# Ruling out fractional charges with products of consecutive integers: H₁₀⁻ as a flat ring with equal angles and spacing 0.75 Å

H₁₀⁻, as a flat ring with equal angles and spacing 0.75 Å. We keep all 11 electrons, in 10 atom-centred combinations of ROHF/6-31G orbitals of the quartet. They are 1 = s(H1), 2 = s(H2), 3 = s(H3), 4 = s(H4), 5 = s(H5), 6 = s(H6), 7 = s(H7), 8 = s(H8), 9 = s(H9), 10 = s(H10). Only h_pp and the Coulomb integrals (pp|qq) are kept, with the mean field of the other repulsion integrals included in h.

H = Σ h_pq E_pq + ½ Σ (pq|rs) (E_pq E_rs − δ_qr E_ps), where E_pq = a†_p↑ a_q↑ + a†_p↓ a_q↓. It is defined by these rounded integrals, in units of 10 millihartree, with h_pq = h_qp and (pq|rs) = (qp|rs) = (rs|pq). Any others are zero.
h1,1 = −309, h2,2 = −310, h3,3 = −309, h4,4 = −309, h5,5 = −310, h6,6 = −309, h7,7 = −310, h8,8 = −309, h9,9 = −309, h10,10 = −310
(1,1|1,1) = 84, (1,1|2,2) = 52, (1,1|3,3) = 33, (1,1|4,4) = 25, (1,1|5,5) = 21, (1,1|6,6) = 20, (1,1|7,7) = 21, (1,1|8,8) = 25, (1,1|9,9) = 33, (1,1|10,10) = 52, (2,2|2,2) = 85, (2,2|3,3) = 52, (2,2|4,4) = 33, (2,2|5,5) = 25, (2,2|6,6) = 21, (2,2|7,7) = 20, (2,2|8,8) = 21, (2,2|9,9) = 25, (2,2|10,10) = 33, (3,3|3,3) = 84, (3,3|4,4) = 52, (3,3|5,5) = 33, (3,3|6,6) = 25, (3,3|7,7) = 21, (3,3|8,8) = 20, (3,3|9,9) = 21, (3,3|10,10) = 25, (4,4|4,4) = 84, (4,4|5,5) = 52, (4,4|6,6) = 33, (4,4|7,7) = 25, (4,4|8,8) = 21, (4,4|9,9) = 20, (4,4|10,10) = 21, (5,5|5,5) = 85, (5,5|6,6) = 52, (5,5|7,7) = 33, (5,5|8,8) = 25, (5,5|9,9) = 21, (5,5|10,10) = 20, (6,6|6,6) = 84, (6,6|7,7) = 52, (6,6|8,8) = 33, (6,6|9,9) = 25, (6,6|10,10) = 21, (7,7|7,7) = 85, (7,7|8,8) = 52, (7,7|9,9) = 33, (7,7|10,10) = 25, (8,8|8,8) = 84, (8,8|9,9) = 52, (8,8|10,10) = 33, (9,9|9,9) = 84, (9,9|10,10) = 52, (10,10|10,10) = 85

Proved bounds with decimals are rounded down, and the gaps between bounds come from the printed numbers. Means, estimates and other approximate numbers below are rounded one at a time, so a list of them can miss its exact total in the last digit, and one that shows as zero may just be small. The bounds and gains that are used to compare choices come from unrounded coefficients, so a proof with rounded ones can differ from them. Choices that are combined are tuned again together, so their gains do not simply add.

With no hopping, H depends only on the occupations n_p, which are 0, 1 or 2 and add up to 11:
H = Σ h_pp n_p + ½ Σ (pp|pp) n_p (n_p − 1) + Σ_{p<q} (pp|qq) n_p n_q.
Its lowest value E belongs to the best way of assigning whole electrons to the atoms' orbitals. Finding that is hard in general, and a lower bound that is to stay tight as a real molecule's bonds are pulled apart has to solve a problem of this type. The aim is to prove which assignment is best without listing them all.

## Letting the occupations be any real numbers

Eliminate n10 with the total, and complete the square in each of the others. The weights are all positive, and the constant that is left gives E ≥ −1650.89. All the squares vanish when every orbital has the same potential, as in electronegativity equalization, which happens at
n ≈ (1.09, 1.11, 1.09, 1.09, 1.11, 1.09, 1.11, 1.09, 1.09, 1.11).

## A good assignment

Rounding these so as to keep their total gives the occupations 1211111111, with the energy −1627. Now try moving one electron at a time.
From 1211111111, the best moves change the energy by 0 for 2 → 1, 0 for 2 → 3, 0 for 2 → 4 and 0 for 2 → 5. None of them lowers it, so E ≤ −1627.

## Using that they are integers

Any sum q of occupations, with signs, is an integer, so (q − k)(q − k − 1) ≥ 0 for every integer k. Products of any two of the n_p and 2 − n_p are nonnegative too. We may subtract positive multiples of these from H, so long as its quadratic part stays positive, and complete the squares again. A product can help only if it is negative where the bound is now reached. And if the proof is to be exact, the product must be zero for the best assignment.

So in each round we use the unrounded occupations to evaluate (q − k)(q − k − 1) for every short sum q, with the k that makes it lowest, and every product of two of the n_p and 2 − n_p. Each table below has up to ten of the negative ones, picked to favour those that are short, strongly negative, and zero for our assignment. Rounding their tuned multiples can make the quadratic part negative, so we try five choices of safety margin and number of decimals, and keep the first whose bound rounds up to the highest integer.

## Round 1

With sums of up to four occupations, there are 2450 products to choose from.

| product | its value there | gain, if it alone is added (computed) |
| --- | --- | --- |
| (n10 − 1)(n10 − 2) | −0.10 | 0.2 |
| (n2 − 1)(n2 − 2) | −0.10 | 0.2 |
| (n3 − 1)(n3 − 2) | −0.09 | 0.2 |
| (n4 − 1)(n4 − 2) | −0.09 | 0.2 |
| (n5 − 1)(n5 − 2) | −0.10 | 0.2 |
| (n7 − 1)(n7 − 2) | −0.10 | 0.2 |
| (n8 − 1)(n8 − 2) | −0.09 | 0.2 |
| (n9 − 1)(n9 − 2) | −0.09 | 0.2 |
| (n2 + n5 − 2)(n2 + n5 − 3) | −0.17 | 0.5 |
| (n2 + n7 − 2)(n2 + n7 − 3) | −0.17 | 0.5 |

Each of these is zero for 1211111111.

Tuning all the multiples together, and leaving out those that add little, subtract
9(n10 − 1)(n10 − 2) + 10(n3 − 1)(n3 − 2) + 10(n4 − 1)(n4 − 2) + 9(n8 − 1)(n8 − 2) + 12(n9 − 1)(n9 − 2) + 8(n2 + n5 − 2)(n2 + n5 − 3)
Completing the squares exactly then gives E ≥ −1646.53.

## Round 2

With the best multiples the quadratic part becomes flat in some directions, so the bound is now reached on a whole line or plane, and what matters is a product's mean over a distribution there. The distribution that the products so far can't rule out has means and variances of about
(1.26, 1.13, 1.02, 1.01, 1.15, 1.15, 1.23, 1.01, 1.03, 1.01) and (0.02, 0.05, 0.02, 0.01, 0.05, 0.01, 0.00, 0.01, 0.03, 0.01).

| product | its mean there | gain, if it alone is added (computed) |
| --- | --- | --- |
| (n1 − 1)(n1 − 2) | −0.17 | 0.8 |
| (n6 − 1)(n6 − 2) | −0.12 | 0.3 |
| (n7 − 1)(n7 − 2) | −0.18 | 1.1 |
| (n1 + n10 − 2)(n1 + n10 − 3) | −0.20 | 0.9 |
| (n1 + n2 − 2)(n1 + n2 − 3) | −0.23 | 1.5 |
| (n1 + n5 − 2)(n1 + n5 − 3) | −0.23 | 0.8 |
| (n1 + n7 − 2)(n1 + n7 − 3) | −0.23 | 1.0 |
| (n1 + n8 − 2)(n1 + n8 − 3) | −0.19 | 0.6 |
| (n5 + n7 − 2)(n5 + n7 − 3) | −0.20 | 0.4 |
| (n6 + n7 − 2)(n6 + n7 − 3) | −0.22 | 1.6 |

Each of these is zero for 1211111111.

Tuning all the multiples together, and leaving out those that add little, subtract in all
7.5(n10 − 1)(n10 − 2) + 10.5(n3 − 1)(n3 − 2) + 8.5(n4 − 1)(n4 − 2) + 9.2(n8 − 1)(n8 − 2) + 9.6(n9 − 1)(n9 − 2) + 6.5(n1 + n10 − 2)(n1 + n10 − 3) + 12.6(n1 + n2 − 2)(n1 + n2 − 3) + 5.8(n5 + n7 − 2)(n5 + n7 − 3) + 10.4(n6 + n7 − 2)(n6 + n7 − 3)
Completing the squares exactly then gives E ≥ −1641.83.

## Round 3

With the best multiples the quadratic part becomes flat in some directions, so the bound is now reached on a whole line or plane, and what matters is a product's mean over a distribution there. The distribution that the products so far can't rule out has means and variances of about
(0.96, 1.16, 1.10, 1.06, 1.25, 1.05, 1.01, 1.19, 1.13, 1.09) and (0.02, 0.04, 0.09, 0.06, 0.02, 0.01, 0.09, 0.15, 0.12, 0.08).

| product | its mean there | gain, if it alone is added (computed) |
| --- | --- | --- |
| (n2 − 1)(n2 − 2) | −0.10 | 0.3 |
| (n5 − 1)(n5 − 2) | −0.17 | 0.9 |
| (n2 + n3 − 2)(n2 + n3 − 3) | −0.18 | 0.9 |
| (n2 + n5 − 2)(n2 + n5 − 3) | −0.22 | 0.6 |
| (n4 + n5 − 2)(n4 + n5 − 3) | −0.21 | 1.2 |
| (n5 + n6 − 2)(n5 + n6 − 3) | −0.21 | 1.4 |
| (n5 + n8 − 2)(n5 + n8 − 3) | −0.16 | 0.3 |
| (n8 + n9 − 2)(n8 + n9 − 3) | −0.21 | 0.8 |
| (n2 + n5 + n10 − 3)(n2 + n5 + n10 − 4) | −0.23 | 0.6 |
| (n5 + n8 + n9 − 3)(n5 + n8 + n9 − 4) | −0.24 | 0.9 |

Each of these is zero for 1211111111.

Tuning all the multiples together, and leaving out those that add little, subtract in all
7.8(n10 − 1)(n10 − 2) + 5.9(n3 − 1)(n3 − 2) + 6.7(n4 − 1)(n4 − 2) + 7.4(n8 − 1)(n8 − 2) + 8(n9 − 1)(n9 − 2) + 8.3(n1 + n10 − 2)(n1 + n10 − 3) + 11.7(n1 + n2 − 2)(n1 + n2 − 3) + 11.6(n6 + n7 − 2)(n6 + n7 − 3) + 8.2(n2 + n3 − 2)(n2 + n3 − 3) + 7.3(n4 + n5 − 2)(n4 + n5 − 3) + 9.9(n5 + n6 − 2)(n5 + n6 − 3) + 5.9(n8 + n9 − 2)(n8 + n9 − 3)
Completing the squares exactly then gives E ≥ −1638.33.

## Round 4

With the best multiples the quadratic part becomes flat in some directions, so the bound is now reached on a whole line or plane, and what matters is a product's mean over a distribution there. The distribution that the products so far can't rule out has means and variances of about
(1.01, 1.03, 1.16, 1.18, 1.10, 0.92, 1.27, 1.05, 1.12, 1.16) and (0.02, 0.02, 0.13, 0.15, 0.01, 0.05, 0.03, 0.05, 0.11, 0.14).

| product | its mean there | gain, if it alone is added (computed) |
| --- | --- | --- |
| (n5 − 1)(n5 − 2) | −0.09 | 0.3 |
| (n7 − 1)(n7 − 2) | −0.17 | 1.1 |
| (n1 + n7 − 2)(n1 + n7 − 3) | −0.20 | 0.6 |
| (n2 + n7 − 2)(n2 + n7 − 3) | −0.18 | 0.6 |
| (n3 + n4 − 2)(n3 + n4 − 3) | −0.22 | 1.6 |
| (n4 + n7 − 2)(n4 + n7 − 3) | −0.18 | 0.4 |
| (n5 + n7 − 2)(n5 + n7 − 3) | −0.23 | 0.9 |
| (n6 − n7 + 1)(n6 − n7) | −0.22 | 0.6 |
| (n7 + n8 − 2)(n7 + n8 − 3) | −0.21 | 1.9 |
| (n9 + n10 − 2)(n9 + n10 − 3) | −0.20 | 1.2 |

Each of these is zero for 1211111111.

Tuning all the multiples together, and leaving out those that add little, subtract in all
5.1(n10 − 1)(n10 − 2) + 4.7(n9 − 1)(n9 − 2) + 9.3(n1 + n10 − 2)(n1 + n10 − 3) + 11.9(n1 + n2 − 2)(n1 + n2 − 3) + 10.5(n6 + n7 − 2)(n6 + n7 − 3) + 10.6(n2 + n3 − 2)(n2 + n3 − 3) + 10.9(n4 + n5 − 2)(n4 + n5 − 3) + 10.6(n5 + n6 − 2)(n5 + n6 − 3) + 9.2(n8 + n9 − 2)(n8 + n9 − 3) + 10.4(n3 + n4 − 2)(n3 + n4 − 3) + 11.9(n7 + n8 − 2)(n7 + n8 − 3) + 6.5(n9 + n10 − 2)(n9 + n10 − 3)
Completing the squares exactly then gives E ≥ −1633.77.

Before leaving any out or rounding, this round's tuning reached about −1633.05 (computed, not proved). We allow at most four rounds, so we stop here.

## Result

Every assignment has an integer energy, so the bound can be rounded up. That proves that −1633 ≤ E ≤ −1627 for this Hamiltonian, which leaves open whether 1211111111 is the best assignment.

# The same method for H₁₀⁻ as a flat ring with equal angles and spacing 1.40 Å

H₁₀⁻, as a flat ring with equal angles and spacing 1.40 Å. We keep all 11 electrons, in 10 atom-centred combinations of ROHF/6-31G orbitals of the quartet. They are 1 = s(H1), 2 = s(H2), 3 = s(H3), 4 = s(H4), 5 = s(H5), 6 = s(H6), 7 = s(H7), 8 = s(H8), 9 = s(H9), 10 = s(H10). Only h_pp and the Coulomb integrals (pp|qq) are kept, with the mean field of the other repulsion integrals included in h.

H = Σ h_pq E_pq + ½ Σ (pq|rs) (E_pq E_rs − δ_qr E_ps), where E_pq = a†_p↑ a_q↑ + a†_p↓ a_q↓. It is defined by these rounded integrals, in units of 10 millihartree, with h_pq = h_qp and (pq|rs) = (qp|rs) = (rs|pq). Any others are zero.
h1,1 = −221, h2,2 = −222, h3,3 = −222, h4,4 = −222, h5,5 = −222, h6,6 = −221, h7,7 = −222, h8,8 = −222, h9,9 = −222, h10,10 = −222
(1,1|1,1) = 68, (1,1|2,2) = 35, (1,1|3,3) = 20, (1,1|4,4) = 14, (1,1|5,5) = 12, (1,1|6,6) = 12, (1,1|7,7) = 12, (1,1|8,8) = 14, (1,1|9,9) = 20, (1,1|10,10) = 35, (2,2|2,2) = 69, (2,2|3,3) = 35, (2,2|4,4) = 20, (2,2|5,5) = 14, (2,2|6,6) = 12, (2,2|7,7) = 12, (2,2|8,8) = 12, (2,2|9,9) = 14, (2,2|10,10) = 20, (3,3|3,3) = 68, (3,3|4,4) = 35, (3,3|5,5) = 20, (3,3|6,6) = 14, (3,3|7,7) = 12, (3,3|8,8) = 12, (3,3|9,9) = 12, (3,3|10,10) = 14, (4,4|4,4) = 68, (4,4|5,5) = 35, (4,4|6,6) = 20, (4,4|7,7) = 14, (4,4|8,8) = 12, (4,4|9,9) = 12, (4,4|10,10) = 12, (5,5|5,5) = 69, (5,5|6,6) = 35, (5,5|7,7) = 20, (5,5|8,8) = 14, (5,5|9,9) = 12, (5,5|10,10) = 12, (6,6|6,6) = 68, (6,6|7,7) = 35, (6,6|8,8) = 20, (6,6|9,9) = 14, (6,6|10,10) = 12, (7,7|7,7) = 69, (7,7|8,8) = 35, (7,7|9,9) = 20, (7,7|10,10) = 14, (8,8|8,8) = 68, (8,8|9,9) = 35, (8,8|10,10) = 20, (9,9|9,9) = 68, (9,9|10,10) = 35, (10,10|10,10) = 69

With no hopping, H depends only on the occupations n_p, which are 0, 1 or 2 and add up to 11:
H = Σ h_pp n_p + ½ Σ (pp|pp) n_p (n_p − 1) + Σ_{p<q} (pp|qq) n_p n_q.
Its lowest value E belongs to the best way of assigning whole electrons to the atoms' orbitals.

## Letting the occupations be any real numbers

Eliminate n10 with the total, and complete the square in each of the others. The weights are all positive, and the constant that is left gives E ≥ −1349.50. All the squares vanish when every orbital has the same potential, as in electronegativity equalization, which happens at
n ≈ (1.09, 1.10, 1.11, 1.11, 1.10, 1.09, 1.10, 1.11, 1.11, 1.10).

## A good assignment

Rounding these so as to keep their total gives the occupations 1121111111, with the energy −1328. Now try moving one electron at a time.
From 1121111111, the best moves change the energy by 1 for 3 → 1, 0 for 3 → 4, 0 for 3 → 8 and 0 for 3 → 9. None of them lowers it, so E ≤ −1328.

## Round 1

With sums of up to four occupations, there are 2450 products to choose from.

| product | its value there | gain, if it alone is added (computed) |
| --- | --- | --- |
| (n10 − 1)(n10 − 2) | −0.09 | 0.2 |
| (n2 − 1)(n2 − 2) | −0.09 | 0.2 |
| (n3 − 1)(n3 − 2) | −0.10 | 0.2 |
| (n4 − 1)(n4 − 2) | −0.10 | 0.2 |
| (n5 − 1)(n5 − 2) | −0.09 | 0.2 |
| (n7 − 1)(n7 − 2) | −0.09 | 0.2 |
| (n8 − 1)(n8 − 2) | −0.10 | 0.2 |
| (n9 − 1)(n9 − 2) | −0.10 | 0.2 |
| (n3 + n4 − 2)(n3 + n4 − 3) | −0.17 | 0.8 |
| (n3 + n8 − 2)(n3 + n8 − 3) | −0.17 | 0.5 |

Each of these is zero for 1121111111.

Tuning all the multiples together, and leaving out those that add little, subtract
9.7(n10 − 1)(n10 − 2) + 9.6(n2 − 1)(n2 − 2) + 12.9(n3 − 1)(n3 − 2) + 12.9(n4 − 1)(n4 − 2) + 9.6(n5 − 1)(n5 − 2) + 9.6(n7 − 1)(n7 − 2) + 12.9(n8 − 1)(n8 − 2) + 12.9(n9 − 1)(n9 − 2)
Completing the squares exactly then gives E ≥ −1342.99.

## Round 2

With the best multiples the quadratic part becomes flat in some directions, so the bound is now reached on a whole line or plane, and what matters is a product's mean over a distribution there. The distribution that the products so far can't rule out has means and variances of about
(1.31, 1.02, 1.08, 1.08, 1.02, 1.31, 1.02, 1.08, 1.08, 1.02) and (0.00, 0.02, 0.07, 0.07, 0.02, 0.00, 0.02, 0.07, 0.07, 0.02).

| product | its mean there | gain, if it alone is added (computed) |
| --- | --- | --- |
| (n1 − 1)(n1 − 2) | −0.21 | 1.7 |
| (n6 − 1)(n6 − 2) | −0.21 | 1.7 |
| (n1 + n10 − 2)(n1 + n10 − 3) | −0.21 | 1.7 |
| (n1 + n2 − 2)(n1 + n2 − 3) | −0.21 | 1.7 |
| (n1 + n4 − 2)(n1 + n4 − 3) | −0.19 | 0.7 |
| (n1 + n6 − 2)(n1 + n6 − 3) | −0.24 | 1.8 |
| (n1 + n8 − 2)(n1 + n8 − 3) | −0.19 | 0.7 |
| (n3 + n6 − 2)(n3 + n6 − 3) | −0.19 | 0.7 |
| (n5 + n6 − 2)(n5 + n6 − 3) | −0.21 | 1.7 |
| (n6 + n7 − 2)(n6 + n7 − 3) | −0.21 | 1.7 |

Each of these is zero for 1121111111.

Tuning all the multiples together, and leaving out those that add little, subtract in all
8(n10 − 1)(n10 − 2) + 10(n3 − 1)(n3 − 2) + 12(n4 − 1)(n4 − 2) + 8(n5 − 1)(n5 − 2) + 10(n8 − 1)(n8 − 2) + 12(n9 − 1)(n9 − 2) + 6(n1 + n10 − 2)(n1 + n10 − 3) + 12(n1 + n2 − 2)(n1 + n2 − 3) + 6(n5 + n6 − 2)(n5 + n6 − 3) + 12(n6 + n7 − 2)(n6 + n7 − 3)
Completing the squares exactly then gives E ≥ −1338.76.

## Round 3

With the best multiples the quadratic part becomes flat in some directions, so the bound is now reached on a whole line or plane, and what matters is a product's mean over a distribution there. The distribution that the products so far can't rule out has means and variances of about
(1.00, 1.15, 1.15, 1.14, 1.06, 1.00, 1.15, 1.15, 1.14, 1.06) and (0.03, 0.04, 0.13, 0.12, 0.06, 0.03, 0.04, 0.13, 0.12, 0.06).

| product | its mean there | gain, if it alone is added (computed) |
| --- | --- | --- |
| (n2 − 1)(n2 − 2) | −0.09 | 0.3 |
| (n7 − 1)(n7 − 2) | −0.09 | 0.3 |
| (n2 + n3 − 2)(n2 + n3 − 3) | −0.18 | 0.9 |
| (n2 + n5 − 2)(n2 + n5 − 3) | −0.15 | 0.3 |
| (n3 + n4 − 2)(n3 + n4 − 3) | −0.20 | 0.7 |
| (n7 + n10 − 2)(n7 + n10 − 3) | −0.15 | 0.3 |
| (n7 + n8 − 2)(n7 + n8 − 3) | −0.18 | 0.9 |
| (n8 + n9 − 2)(n8 + n9 − 3) | −0.20 | 0.7 |
| (n2 + n5 + n7 − 3)(n2 + n5 + n7 − 4) | −0.22 | 0.5 |
| (n2 + n7 + n10 − 3)(n2 + n7 + n10 − 4) | −0.22 | 0.5 |

Each of these is zero for 1121111111.

Tuning all the multiples together, and leaving out those that add little, subtract in all
6(n10 − 1)(n10 − 2) + 7(n3 − 1)(n3 − 2) + 9(n4 − 1)(n4 − 2) + 5(n8 − 1)(n8 − 2) + 8(n9 − 1)(n9 − 2) + 8(n1 + n10 − 2)(n1 + n10 − 3) + 13(n1 + n2 − 2)(n1 + n2 − 3) + 11(n5 + n6 − 2)(n5 + n6 − 3) + 11(n6 + n7 − 2)(n6 + n7 − 3) + 8(n2 + n3 − 2)(n2 + n3 − 3) + 5(n3 + n4 − 2)(n3 + n4 − 3) + 8(n7 + n8 − 2)(n7 + n8 − 3) + 7(n8 + n9 − 2)(n8 + n9 − 3)
Completing the squares exactly then gives E ≥ −1335.96.

## Round 4

With the best multiples the quadratic part becomes flat in some directions, so the bound is now reached on a whole line or plane, and what matters is a product's mean over a distribution there. The distribution that the products so far can't rule out has means and variances of about
(1.01, 1.05, 1.00, 1.14, 1.29, 1.02, 1.06, 1.05, 1.19, 1.19) and (0.00, 0.05, 0.00, 0.12, 0.05, 0.06, 0.04, 0.05, 0.15, 0.15).

| product | its mean there | gain, if it alone is added (computed) |
| --- | --- | --- |
| (n5 − 1)(n5 − 2) | −0.15 | 0.5 |
| (n1 + n5 − 2)(n1 + n5 − 3) | −0.15 | 0.3 |
| (n4 + n5 − 2)(n4 + n5 − 3) | −0.23 | 2.1 |
| (n5 + n10 − 2)(n5 + n10 − 3) | −0.18 | 0.2 |
| (n5 + n7 − 2)(n5 + n7 − 3) | −0.21 | 0.7 |
| (n5 + n8 − 2)(n5 + n8 − 3) | −0.19 | 0.3 |
| (n5 − n6)(n5 − n6 − 1) | −0.18 | 0.3 |
| (n9 + n10 − 2)(n9 + n10 − 3) | −0.23 | 1.3 |
| (n1 + n9 + n10 − 3)(n1 + n9 + n10 − 4) | −0.24 | 1.2 |
| (n5 + n7 + n8 − 3)(n5 + n7 + n8 − 4) | −0.23 | 0.9 |

Each of these is zero for 1121111111.

Tuning all the multiples together, and leaving out those that add little, subtract in all
6(n10 − 1)(n10 − 2) + 4(n3 − 1)(n3 − 2) + 5(n4 − 1)(n4 − 2) + 4(n9 − 1)(n9 − 2) + 6(n1 + n10 − 2)(n1 + n10 − 3) + 12(n1 + n2 − 2)(n1 + n2 − 3) + 10(n5 + n6 − 2)(n5 + n6 − 3) + 9(n6 + n7 − 2)(n6 + n7 − 3) + 10(n2 + n3 − 2)(n2 + n3 − 3) + 7(n3 + n4 − 2)(n3 + n4 − 3) + 11(n7 + n8 − 2)(n7 + n8 − 3) + 11(n8 + n9 − 2)(n8 + n9 − 3) + 8(n4 + n5 − 2)(n4 + n5 − 3) + 3(n5 + n7 − 2)(n5 + n7 − 3) + 5(n9 + n10 − 2)(n9 + n10 − 3) + 3(n1 + n9 + n10 − 3)(n1 + n9 + n10 − 4)
Completing the squares exactly then gives E ≥ −1332.86.

Before leaving any out or rounding, this round's tuning reached about −1331.57 (computed, not proved). We allow at most four rounds, so we stop here.

## Result

Every assignment has an integer energy, so the bound can be rounded up. That proves that −1332 ≤ E ≤ −1328 for this Hamiltonian, which leaves open whether 1121111111 is the best assignment.

# The same method for H₁₀⁻ as a flat ring with equal angles and spacing 2.10 Å

H₁₀⁻, as a flat ring with equal angles and spacing 2.10 Å. We keep all 11 electrons, in 10 atom-centred combinations of ROHF/6-31G orbitals of the quartet. They are 1 = s(H1), 2 = s(H2), 3 = s(H3), 4 = s(H4), 5 = s(H5), 6 = s(H6), 7 = s(H7), 8 = s(H8), 9 = s(H9), 10 = s(H10). Only h_pp and the Coulomb integrals (pp|qq) are kept, with the mean field of the other repulsion integrals included in h.

H = Σ h_pq E_pq + ½ Σ (pq|rs) (E_pq E_rs − δ_qr E_ps), where E_pq = a†_p↑ a_q↑ + a†_p↓ a_q↓. It is defined by these rounded integrals, in units of 10 millihartree, with h_pq = h_qp and (pq|rs) = (qp|rs) = (rs|pq). Any others are zero.
h1,1 = −170, h2,2 = −170, h3,3 = −171, h4,4 = −171, h5,5 = −170, h6,6 = −170, h7,7 = −170, h8,8 = −171, h9,9 = −171, h10,10 = −170
(1,1|1,1) = 61, (1,1|2,2) = 25, (1,1|3,3) = 13, (1,1|4,4) = 10, (1,1|5,5) = 8, (1,1|6,6) = 8, (1,1|7,7) = 8, (1,1|8,8) = 10, (1,1|9,9) = 13, (1,1|10,10) = 25, (2,2|2,2) = 62, (2,2|3,3) = 25, (2,2|4,4) = 13, (2,2|5,5) = 10, (2,2|6,6) = 8, (2,2|7,7) = 8, (2,2|8,8) = 8, (2,2|9,9) = 10, (2,2|10,10) = 13, (3,3|3,3) = 62, (3,3|4,4) = 25, (3,3|5,5) = 13, (3,3|6,6) = 10, (3,3|7,7) = 8, (3,3|8,8) = 8, (3,3|9,9) = 8, (3,3|10,10) = 10, (4,4|4,4) = 62, (4,4|5,5) = 25, (4,4|6,6) = 13, (4,4|7,7) = 10, (4,4|8,8) = 8, (4,4|9,9) = 8, (4,4|10,10) = 8, (5,5|5,5) = 62, (5,5|6,6) = 25, (5,5|7,7) = 13, (5,5|8,8) = 10, (5,5|9,9) = 8, (5,5|10,10) = 8, (6,6|6,6) = 61, (6,6|7,7) = 25, (6,6|8,8) = 13, (6,6|9,9) = 10, (6,6|10,10) = 8, (7,7|7,7) = 62, (7,7|8,8) = 25, (7,7|9,9) = 13, (7,7|10,10) = 10, (8,8|8,8) = 62, (8,8|9,9) = 25, (8,8|10,10) = 13, (9,9|9,9) = 62, (9,9|10,10) = 25, (10,10|10,10) = 62

With no hopping, H depends only on the occupations n_p, which are 0, 1 or 2 and add up to 11:
H = Σ h_pp n_p + ½ Σ (pp|pp) n_p (n_p − 1) + Σ_{p<q} (pp|qq) n_p n_q.
Its lowest value E belongs to the best way of assigning whole electrons to the atoms' orbitals.

## Letting the occupations be any real numbers

Eliminate n10 with the total, and complete the square in each of the others. The weights are all positive, and the constant that is left gives E ≥ −1114.44. All the squares vanish when every orbital has the same potential, as in electronegativity equalization, which happens at
n ≈ (1.11, 1.08, 1.11, 1.11, 1.08, 1.11, 1.08, 1.11, 1.11, 1.08).

## A good assignment

Rounding these so as to keep their total gives the occupations 1121111111, with the energy −1093. Now try moving one electron at a time.
From 1121111111, the best moves change the energy by 0 for 3 → 1, 0 for 3 → 4, 0 for 3 → 6 and 0 for 3 → 8. None of them lowers it, so E ≤ −1093.

## Round 1

With sums of up to four occupations, there are 2450 products to choose from.

| product | its value there | gain, if it alone is added (computed) |
| --- | --- | --- |
| (n1 − 1)(n1 − 2) | −0.10 | 0.3 |
| (n3 − 1)(n3 − 2) | −0.10 | 0.3 |
| (n4 − 1)(n4 − 2) | −0.10 | 0.3 |
| (n6 − 1)(n6 − 2) | −0.10 | 0.3 |
| (n8 − 1)(n8 − 2) | −0.10 | 0.3 |
| (n9 − 1)(n9 − 2) | −0.10 | 0.3 |
| (n3 + n4 − 2)(n3 + n4 − 3) | −0.17 | 0.9 |
| (n3 + n8 − 2)(n3 + n8 − 3) | −0.17 | 0.6 |
| (n3 + n9 − 2)(n3 + n9 − 3) | −0.17 | 0.6 |
| (n4 + n8 − 2)(n4 + n8 − 3) | −0.17 | 0.6 |

Each of these is zero for 1121111111.

Tuning all the multiples together, and leaving out those that add little, subtract
6(n6 − 1)(n6 − 2) + 8(n8 − 1)(n8 − 2) + 8(n9 − 1)(n9 − 2)
Completing the squares exactly then gives E ≥ −1113.21.

## Round 2

With the best multiples, the squares now vanish at n ≈ (1.13, 1.10, 1.13, 1.13, 1.15, 1.00, 1.20, 1.00, 1.00, 1.16).

| product | its value there | gain, if it alone is added (computed) |
| --- | --- | --- |
| (n1 − 1)(n1 − 2) | −0.12 | 0.4 |
| (n10 − 1)(n10 − 2) | −0.13 | 0.7 |
| (n3 − 1)(n3 − 2) | −0.12 | 0.4 |
| (n4 − 1)(n4 − 2) | −0.11 | 0.4 |
| (n5 − 1)(n5 − 2) | −0.12 | 0.6 |
| (n7 − 1)(n7 − 2) | −0.16 | 1.3 |
| (n1 + n7 − 2)(n1 + n7 − 3) | −0.22 | 1.6 |
| (n3 + n7 − 2)(n3 + n7 − 3) | −0.22 | 1.6 |
| (n5 + n7 − 2)(n5 + n7 − 3) | −0.23 | 1.9 |
| (n7 + n10 − 2)(n7 + n10 − 3) | −0.23 | 2.1 |

Each of these is zero for 1121111111.

Tuning all the multiples together, and leaving out those that add little, subtract in all
13.4(n6 − 1)(n6 − 2) + 13.6(n8 − 1)(n8 − 2) + 13.8(n9 − 1)(n9 − 2) + 11.9(n1 − 1)(n1 − 2) + 13.5(n10 − 1)(n10 − 2) + 12.2(n3 − 1)(n3 − 2) + 14.6(n4 − 1)(n4 − 2) + 12.8(n5 − 1)(n5 − 2) + 12.4(n7 − 1)(n7 − 2)
Completing the squares exactly then gives E ≥ −1104.87.

## Round 3

With the best multiples the quadratic part becomes flat in some directions, so the bound is now reached on a whole line or plane, and what matters is a product's mean over a distribution there. The distribution that the products so far can't rule out has means and variances of about
(1.02, 1.33, 1.02, 1.07, 1.09, 1.10, 1.09, 1.10, 1.10, 1.06) and (0.02, 0.00, 0.02, 0.07, 0.08, 0.09, 0.08, 0.09, 0.09, 0.06).

| product | its mean there | gain, if it alone is added (computed) |
| --- | --- | --- |
| (n2 − 1)(n2 − 2) | −0.22 | 2.0 |
| (n1 + n2 − 2)(n1 + n2 − 3) | −0.22 | 2.3 |
| (n2 + n3 − 2)(n2 + n3 − 3) | −0.22 | 2.2 |
| (n2 + n5 − 2)(n2 + n5 − 3) | −0.20 | 0.9 |
| (n2 + n7 − 2)(n2 + n7 − 3) | −0.20 | 0.9 |
| (n2 + n9 − 2)(n2 + n9 − 3) | −0.19 | 0.8 |
| (n2 + n4 + n9 − 3)(n2 + n4 + n9 − 4) | −0.25 | 0.4 |
| (n2 + n5 + n10 − 3)(n2 + n5 + n10 − 4) | −0.25 | 0.5 |
| (n2 + n7 + n10 − 3)(n2 + n7 + n10 − 4) | −0.25 | 0.6 |
| (n2 + n9 + n10 − 3)(n2 + n9 + n10 − 4) | −0.25 | 1.2 |

Each of these is zero for 1121111111.

Tuning all the multiples together, and leaving out those that add little, subtract in all
13.8(n6 − 1)(n6 − 2) + 13.9(n8 − 1)(n8 − 2) + 12(n9 − 1)(n9 − 2) + 6.7(n1 − 1)(n1 − 2) + 11.8(n10 − 1)(n10 − 2) + 13.6(n3 − 1)(n3 − 2) + 14.3(n4 − 1)(n4 − 2) + 13.1(n5 − 1)(n5 − 2) + 12.7(n7 − 1)(n7 − 2) + 11.5(n1 + n2 − 2)(n1 + n2 − 3) + 5.6(n2 + n9 + n10 − 3)(n2 + n9 + n10 − 4)
Completing the squares exactly then gives E ≥ −1101.40.

## Round 4

With the best multiples the quadratic part becomes flat in some directions, so the bound is now reached on a whole line or plane, and what matters is a product's mean over a distribution there. The distribution that the products so far can't rule out has means and variances of about
(1.10, 1.14, 1.11, 1.09, 1.10, 1.10, 1.09, 1.14, 1.08, 1.05) and (0.09, 0.03, 0.10, 0.08, 0.09, 0.09, 0.08, 0.12, 0.08, 0.05).

| product | its mean there | gain, if it alone is added (computed) |
| --- | --- | --- |
| (n2 − 1)(n2 − 2) | −0.09 | 0.1 |
| (n1 + n5 − 2)(n1 + n5 − 3) | −0.16 | 0.0 |
| (n2 + n3 − 2)(n2 + n3 − 3) | −0.16 | 0.5 |
| (n4 + n5 − 2)(n4 + n5 − 3) | −0.15 | 0.4 |
| (n5 + n6 − 2)(n5 + n6 − 3) | −0.15 | 0.4 |
| (n6 + n7 − 2)(n6 + n7 − 3) | −0.16 | 0.5 |
| (n7 + n8 − 2)(n7 + n8 − 3) | −0.17 | 0.3 |
| (n8 + n9 − 2)(n8 + n9 − 3) | −0.17 | 0.6 |
| (n2 + n5 + n8 − 3)(n2 + n5 + n8 − 4) | −0.23 | 0.4 |
| (n2 + n7 + n8 − 3)(n2 + n7 + n8 − 4) | −0.22 | 0.8 |

Each of these is zero for 1121111111.

Tuning all the multiples together, and leaving out those that add little, subtract in all
4(n8 − 1)(n8 − 2) + 9(n9 − 1)(n9 − 2) + 7(n1 − 1)(n1 − 2) + 12(n10 − 1)(n10 − 2) + 9(n3 − 1)(n3 − 2) + 10(n4 − 1)(n4 − 2) + 3(n5 − 1)(n5 − 2) + 10(n1 + n2 − 2)(n1 + n2 − 3) + 4(n2 + n9 + n10 − 3)(n2 + n9 + n10 − 4) + 8(n2 + n3 − 2)(n2 + n3 − 3) + 7(n4 + n5 − 2)(n4 + n5 − 3) + 10(n5 + n6 − 2)(n5 + n6 − 3) + 11(n6 + n7 − 2)(n6 + n7 − 3) + 10(n7 + n8 − 2)(n7 + n8 − 3) + 7(n8 + n9 − 2)(n8 + n9 − 3)
Completing the squares exactly then gives E ≥ −1098.72.

Before leaving any out or rounding, this round's tuning reached about −1097.56 (computed, not proved). We allow at most four rounds, so we stop here.

## Result

Every assignment has an integer energy, so the bound can be rounded up. That proves that −1098 ≤ E ≤ −1093 for this Hamiltonian, which leaves open whether 1121111111 is the best assignment.